A strict-correlation bound on the ground state of four electrons hopping on 10 sites of a triangular lattice

A finite lattice model has four spin-polarized electrons, at most one per site. Along two unit vectors at 60°, the sites are A (2,0), B (1,1), C (2,1), D (3,1), E (1,2), F (2,2), G (3,2), H (0,3), J (1,3), K (2,3):

   A
  B C D
   E F G
  H J K

The screened pair energy 100 exp(−r/5)/r is rounded to w = 82, 41, 34, 22, 18 at squared distances r² = 1, 3, 4, 7, 9. An attraction −w to each of A, C and J (−120 on the site itself) gives the rounded site energies v = A −224, B −198, C −243, D −157, E −205, F −198, G −104, H −138, J −183, K −134. With n_i counting the particles on site i, the Hamiltonian is Ĥ = T + Σ v_i n_i + W, where W is the total repulsion and T hops with amplitude −t = −15 along the bonds AB, AC, BC, BE, CD, CE, CF, DF, DG, EF, EH, EJ, FG, FJ, FK, GK, HJ, JK. E₀ is its lowest eigenvalue.

Bounds are rounded outwards (lower ones down, upper ones up). Gaps come from the printed numbers.

The pair energies are
   B  C  D  E  F  G  H  J  K
A 82 82 41 41 34 22 22 22 18
B    82 34 82 41 22 41 34 22
C       82 82 82 41 34 41 34
D          41 82 82 22 34 41
E             82 34 82 82 41
F                82 41 82 82
G                   22 41 82
H                      82 34
J                         82

Upper bounds. Without hopping, a best configuration (list of occupied sites) is ABDJ, with repulsion 82 + 41 + 22 + 34 + 34 + 34 = 247 and site energy −762, so E₀ ≤ −515. A trial vector from diagonalizing 210 states gives E₀ ≤ −594.03, with ⟨n⟩ = A 0.98, B 0.27, C 0.55, D 0.29, E 0.32, F 0.28, G 0.18, H 0.30, J 0.53, K 0.30. Gaps are relative to the 79.03 that hopping gains.

Lower bounds. For any potential u, Ĥ = (T + Σ (v_i + u_i) n_i) + (W − Σ u_i n_i). The first part describes free fermions, and is at least the sum of its lowest filled levels, which are rounded down here. The second is classical, and is at least its minimum over the 210 configurations.
1. Take u = 0. The filled levels sum to −271.22 − 229.99 − 214.48 − 202.43 = −918.12. The classical minimum is 178, at ADHK. So E₀ ≥ −740.12 (gap 185%).
2. Take u = −v, which leaves bare hopping. The filled levels sum to −60.18 − 30.76 − 24.28 − 4.21 = −119.43. The classical minimum is 247 − 762 = −515, at ABDJ (tied with ACHK). So E₀ ≥ −634.43 (gap 51%).
3. Take the mean field of the trial occupations, Σ_{j≠i} w_ij ⟨n_j⟩, rounded and shifted: u = (0, 85, 96, 53, 100, 106, 32, 24, 40, 30). The filled levels sum to −229.99 − 174.94 − 152.59 − 126.53 = −684.05. The classical minimum is 261 − 268 = −7, at BDEK (tied with BDFH). So E₀ ≥ −691.05 (gap 123%).
4. Maximize over u, which is Kohn–Sham theory with the strictly correlated functional, and round: u = (60, 72, 108, 33, 87, 81, 0, 13, 48, 10). The filled levels sum to −188.27 − 170.32 − 147.58 − 140.58 = −646.75. The classical minimum is 298 − 265 = 33, at ACEK (tied with ACFH, ACGJ, ACHK, ADEJ, ADEK and BCGJ). So E₀ ≥ −613.75 (gap 25%).

Before u is rounded, mixtures of the free ground states and of the classical minima share one density, A 0.93, B 0.24, C 0.48, D 0.34, E 0.34, F 0.29, G 0.19, H 0.29, J 0.50, K 0.38 (uncertified; rounding makes them total 3.98). The determinant of the filled levels is itself a trial state, with energy at most −586.1. The gap of 19.72 has two sources: the trial vector lies 4.90 above step 4's sum of levels and 14.82 above its classical minimum. Eight of the vector's likeliest configurations are
configuration | repulsion W | Σu | W − Σu above its minimum | probability
ACHK | 82 + 22 + 18 + 34 + 34 + 34 = 224 | 191 | 0 | 0.071
ABDJ | 82 + 41 + 22 + 34 + 34 + 34 = 247 | 213 | 1 | 0.060
ACGJ | 82 + 22 + 22 + 41 + 41 + 41 = 249 | 216 | 0 | 0.057
ACFH | 82 + 34 + 22 + 82 + 34 + 41 = 295 | 262 | 0 | 0.056
ADEJ | 41 + 41 + 22 + 41 + 34 + 82 = 261 | 228 | 0 | 0.056
ACEK | 82 + 41 + 18 + 82 + 34 + 41 = 298 | 265 | 0 | 0.053
ABFJ | 82 + 34 + 22 + 41 + 34 + 82 = 295 | 261 | 1 | 0.049
ACJK | 82 + 22 + 18 + 41 + 34 + 82 = 279 | 226 | 20 | 0.047

Changing the hopping, with u optimized anew and each gap relative to that hopping's gain:
t | E₀ ≥, with u = 0 | E₀ ≥, best u | E₀ ≤ | gap
2 | −693.8 | −524.48 | −518.06 | 210%
5 | −700.8 | −543.61 | −531.56 | 73%
15 | −740.2 | −613.75 | −594.03 | 25%
50 | −965.5 | −877.43 | −848.56 | 8.7%
200 | −2131.9 | −2056.85 | −2023.71 | 2.2%